Two-electron density-matrix bounds for Se₂⁺ at 3 Å, (11e, 8o)

The bond is stretched from 2.09 to 3 Å. H is the Coulomb Hamiltonian of 11 electrons in the 8 natural orbitals of a ²B₂g CASSCF/def2-SVP solution, with 28 inner orbitals (7 ag, 1 b₁g, 3 b₂g, 3 b₃g, 1 au, 7 b₁u, 3 b₂u, 3 b₃u) kept full. This finite model is defined by its integrals in double precision, and its lower bounds say nothing about the continuum.

Orbitals (D2h labels; main atomic weights):
1 (ag), 2 (b₁u): mainly s (σ); Se 4s 99%
3 (b₃u): π; Se 4p 100%
4 (ag): σ; Se 4p 99%
5 (b₂u): π; Se 4p 100%
6 (b₂g), 7 (b₃g): π*; Se 4p 100%
8 (b₁u): σ*; Se 4p 98%

The determinant Φ with occupations |22222100⟩ and unpaired spins up lies at −4798.5712 hartree. E is H's lowest doublet eigenvalue, in millihartree (mEh) from there, and −E will be called the correlation energy. How closely does each positivity condition bound E, and what does it forbid?

Energy bounds are rounded outwards (lower ones down, upper ones up). The gaps and percentages that follow come from the printed numbers, and are rounded down where marked ≥.

⟨H⟩ is linear in the one- and two-electron density matrices (the moments), so its minimum under conditions that every state obeys is a lower bound, here certified in interval arithmetic. The minimizing moments are called the optimum. With annihilators a, occupations n = a†a and their total N, ⟨B†B⟩ ≥ 0 for any linear combination B of monomials aa (D), a†a† (Q) or a†a (G). For aaa (T1) or a†aa (T2), the three-electron terms cancel in ⟨B†B + BB†⟩ ≥ 0. With S_z = S = 1/2, the sum rules are ⟨X(N↑ − 6)⟩ = ⟨X(N↓ − 5)⟩ = ⟨XS₊⟩ = 0 for X = 1 or a†a. They fix 15 ↑↑, 30 ↑↓ and 10 ↓↓ electron pairs, and 1, 6 and 3 hole pairs. The 480 distinct moments fill blocks of these sizes.
operators | Ag | B₁g | B₂g | B₃g | Au | B₁u | B₂u | B₃u
D, Q, ΔS_z = 0 | 12 | 4 | 8 | 8 | 4 | 12 | 8 | 8
D, Q, ΔS_z = ±1 | 2 | 2 | 4 | 4 | 2 | 6 | 4 | 4
G, ΔS_z = 0 | 24 | 8 | 16 | 16 | 8 | 24 | 16 | 16
G, ΔS_z = ±1 | 12 | 4 | 8 | 8 | 4 | 12 | 8 | 8
T1, ΔS_z = ±1/2 | 32 | 24 | 28 | 28 | 24 | 32 | 28 | 28
T1, ΔS_z = ±3/2 | 6 | 8 | 7 | 7 | 8 | 6 | 7 | 7
T2, ΔS_z = ±1/2 | 112 | 72 | 92 | 92 | 72 | 112 | 92 | 92
T2, ΔS_z = ±3/2 | 32 | 24 | 28 | 28 | 24 | 32 | 28 | 28

H couples Φ by V = 140 mEh to a function with occupations |22220120⟩ that lies Δ = 75 above it, so those two alone reach about Δ/2 − √(V² + Δ²/4) = −107. Full CI (126 ²B₂g functions) gives a state Ψ with the leading weights |22222100⟩ 0.538, |22220120⟩ 0.191, |22121210⟩ 0.085, |22211111⟩ 0.057, |22112201⟩ 0.043, |22110221⟩ 0.032 and occupations 1.998, 1.995, 1.827, 1.775, 1.373, 1.167, 0.630, 0.235. With such a weight, Φ may lie well above the Hartree–Fock determinant, which would make relative gaps look smaller. Another doublet lies only about 1.7 mEh higher, so an optimum may resemble a mixture of states more than Ψ. Ψ proves E ≤ −203.85 and is numerically exact, so a lower bound's gap to that is its own slack. Among cheaper upper bounds, CISD (33 functions) gives −168, CISDT (75 functions) gives −170 and CISDTQ (118 functions) gives −203.20, with excitations counted by orbital occupations.

In the ladder, Pauli caps each spin orbital at one electron. An eigenvalue is the least value of a condition's mean square over B with coefficients of norm 1, and the last column has those below −10⁻⁵ of the next two conditions, at each optimum.
conditions | E ≥ | gap | gap over −E | seconds | eigenvalues
D | −9888 | 9684.15 | 4751% | 0.07 | Q −4.4, G −25
D+Pauli | −6385 | 6181.15 | 3032% | 0.09 | Q −1.0, G −8.3
DQ | −921 | 717.15 | 352% | 0.1 | G −1.4, T1 −0.49
DG | −335.5 | 131.65 | 65% | 0.1 | Q −0.23, T1 −0.15
DQG | −232.5 | 28.65 | 14% | 0.2 | T1 −0.059, T2 −0.10
DQG+T1 | −229.7 | 25.85 | 13% | 0.4 | T2 −0.039
DQG+T2 | −222.47 | 18.62 | 9.1% | 1.9 | T1 −0.0085
DQG+T1+T2 | −222.41 | 18.56 | 9.1% | 2.2 | –

D alone lets orbital 2 [mainly s (σ)] hold 5.40 electrons, and Pauli closes 36% of the D gap.

The D+Pauli optimum violates Q, for example on orbitals 2 [mainly s (σ)] and 5 [π]. For B = a†₂↑a†₅↑, B†B = (1−n₂↑)(1−n₅↑) = 1 − n₂↑ − n₅↑ + n₂↑n₅↑ has the mean 0.001 in Ψ, but −0.973 in that optimum. In all, Q closes 88% of the D+Pauli gap. Imposing this inequality alone gives E ≥ −6366, or 0.3% of the gain from Q. All of Q on these 2 orbitals gives E ≥ −6342, or 0.8% of that gain.

The DQ optimum violates G, for example on orbitals 4 [σ], 5 [π], 7 [π*] and 8 [σ*]. Take B₁ = a†₄↑a₅↑ and B₂ = a†₈↓a₇↓.
rounded mean of | Ψ | DQ
B₁†B₁ = (1−n₄↑)n₅↑ = n₅↑ − n₄↑n₅↑ | 0.089 | 0.099
B₂†B₂ = n₇↓(1−n₈↓) = n₇↓ − n₇↓n₈↓ | 0.246 | 0.047
B₁†B₂ = a†₅↑a₄↑a†₈↓a₇↓ = a†₅↑a†₈↓a₇↓a₄↑ | 0.076 | 0.410
In the last column the cross term's size exceeds the Cauchy–Schwarz limit √(0.099×0.047) = 0.068. For B = B₁ − B₂, ⟨B†B⟩ = 0.099 + 0.047 − 2×0.410 = −0.674, against 0.183 in Ψ. In all, G closes 96% of the DQ gap. Imposing this 2×2 block alone gains next to nothing. All of G on these 4 orbitals gives E ≥ −876, or 6.5% of the gain from G.

The DG optimum violates Q, for example on orbitals 3 [π] and 6 [π*]. For B = a†₃↓a†₆↑, B†B = (1−n₃↓)(1−n₆↑) = 1 − n₃↓ − n₆↑ + n₃↓n₆↑ has the rounded mean 0.000 in Ψ, but −0.070 in that optimum. In all, Q closes 78% of the DG gap. Imposing this inequality alone gives E ≥ −334.9, or 0.6% of the gain from Q. All of Q on these 2 orbitals gives E ≥ −328.9, or 6.4% of that gain.

The DQG optimum violates T1, for example on orbitals 3 [π] and 6 [π*]. For B = a₆↓a₃↓a₃↑ (braces are anticommutators), {B†, B} = n₃↑n₃↓n₆↓ + (1−n₃↑)(1−n₃↓)(1−n₆↓) = 1 − n₃↑ − n₃↓ − n₆↓ + n₃↑n₃↓ + n₃↑n₆↓ + n₃↓n₆↓ has the mean 0.009 in Ψ, but −0.025 in that optimum. In all, T1 closes 9.8% of the DQG gap. Imposing this inequality alone gains next to nothing. All of T1 on these 2 orbitals gives E ≥ −232.3, or 7.1% of the gain from T1.

The DQG optimum violates T2, for example on orbitals 3, 5 [π] and 6, 7 [π*]. Take B₁ = a†₇↓a₃↓a₃↑, B₂ = a†₇↓a₆↓a₆↑ and B₃ = a†₅↓a₆↓a₃↑.
rounded mean of | Ψ | DQG
{B₁†, B₁} = n₃↑n₃↓(1−n₇↓) + (1−n₃↑)(1−n₃↓)n₇↓ = n₇↓ + n₃↑n₃↓ − n₃↑n₇↓ − n₃↓n₇↓ | 0.598 | 0.503
{B₂†, B₂} = n₆↑n₆↓(1−n₇↓) + (1−n₆↑)(1−n₆↓)n₇↓ | 0.133 | 0.185
{B₃†, B₃} = n₃↑(1−n₅↓)n₆↓ + (1−n₃↑)n₅↓(1−n₆↓) | 0.039 | 0.017
{B₁†, B₂} = [(1−n₇↓) + n₇↓]a†₃↑a†₃↓a₆↓a₆↑ = a†₃↑a†₃↓a₆↓a₆↑ | 0.000 | −0.163
{B₁†, B₃} = −[n₃↑ + (1−n₃↑)]a†₃↓a†₅↓a₇↓a₆↓ = −a†₃↓a†₅↓a₇↓a₆↓ | −0.033 | 0.127
{B₂†, B₃} = [n₆↓ + (1−n₆↓)]a†₅↓a†₆↑a₇↓a₃↑ = a†₅↓a†₆↑a₇↓a₃↑ | 0.001 | 0.056
For B = B₁ + B₂ − 2B₃, the last column gives ⟨B†B + BB†⟩ = 0.503 + 0.185 + 4×0.017 − 2×0.163 − 4×0.127 − 4×0.056 = −0.302, against 1.015 in Ψ. In all, T2 closes 35% of the DQG gap. Imposing this 3×3 block alone gives E ≥ −232.3, or 2.0% of the gain from T2. All of T2 on these 4 orbitals gives E ≥ −231.6, or 9.0% of that gain.

The DQG+T1 optimum violates T2, for example on orbitals 3 [π], 4 [σ], 5 [π], 6, 7 [π*] and 8 [σ*]. Take B₁ = a†₆↓a₄↓a₃↓, B₂ = a†₇↓a₅↓a₄↓ and B₃ = a†₄↑a₈↑a₄↓.
rounded mean of | Ψ | DQG+T1
{B₁†, B₁} = n₃↓n₄↓(1−n₆↓) + (1−n₃↓)(1−n₄↓)n₆↓ = n₆↓ + n₃↓n₄↓ − n₃↓n₆↓ − n₄↓n₆↓ | 0.781 | 0.600
{B₂†, B₂} = n₄↓n₅↓(1−n₇↓) + (1−n₄↓)(1−n₅↓)n₇↓ | 0.631 | 0.578
{B₃†, B₃} = (1−n₄↑)n₄↓n₈↑ + n₄↑(1−n₄↓)(1−n₈↑) | 0.091 | 0.051
{B₁†, B₂} = [n₄↓ + (1−n₄↓)]a†₃↓a†₇↓a₆↓a₅↓ = a†₃↓a†₇↓a₆↓a₅↓ | −0.107 | −0.084
{B₁†, B₃} = −[n₄↓ + (1−n₄↓)]a†₃↓a†₄↑a₈↑a₆↓ = −a†₃↓a†₄↑a₈↑a₆↓ | −0.191 | −0.161
{B₂†, B₃} = −[n₄↓ + (1−n₄↓)]a†₄↑a†₅↓a₈↑a₇↓ = −a†₄↑a†₅↓a₈↑a₇↓ | 0.120 | 0.156
For B = B₁ − B₂ + 4B₃, the last column gives ⟨B†B + BB†⟩ = 0.600 + 0.578 + 16×0.051 + 2×0.084 − 8×0.161 − 8×0.156 = −0.374, against 0.594 in Ψ. In all, T2 closes 28% of the DQG+T1 gap. Imposing this 3×3 block alone gives E ≥ −229.4, or 4.1% of the gain from T2. All of T2 on these 6 orbitals gives E ≥ −225.6, or 56% of that gain.

The optima's moments, here and above, are uncertified. In this selection, n with no arrow counts both spins, and S is an orbital's spin.
rounded mean of | Ψ | DQG+T1+T2 | DQG+T1 | DQG | DQ
n₁ | 1.998 | 1.999 | 1.997 | 1.998 | 1.997
n₂ | 1.995 | 1.997 | 1.995 | 1.996 | 1.982
n₃ | 1.827 | 1.530 | 1.537 | 1.543 | 1.489
n₄ | 1.775 | 1.681 | 1.731 | 1.729 | 1.171
n₅ | 1.373 | 1.512 | 1.507 | 1.529 | 1.097
n₆ | 1.167 | 0.966 | 0.954 | 0.953 | 1.388
n₇ | 0.630 | 0.941 | 0.913 | 0.913 | 0.958
n₈ | 0.235 | 0.375 | 0.365 | 0.339 | 0.918
a†₇↑a†₇↓a₅↓a₅↑ | −0.378 | −0.203 | −0.196 | −0.190 | −0.226
a†₈↑a†₈↓a₄↓a₄↑ | −0.192 | −0.254 | −0.263 | −0.280 | −0.216
a†₈↑a†₈↓a₃↓a₃↑ | −0.034 | −0.022 | −0.022 | −0.041 | 0.084
S₃·S₅ | −0.066 | −0.028 | −0.044 | −0.046 | 0.064
S₄·S₈ | −0.037 | 0.011 | −0.013 | −0.022 | 0.000

So −222.41 ≤ E ≤ −203.85. CISD provably holds at least 168/232.5 ≥ 72.2% of the correlation energy by DQG, and 168/222.41 ≥ 75.5% by DQG+T1+T2.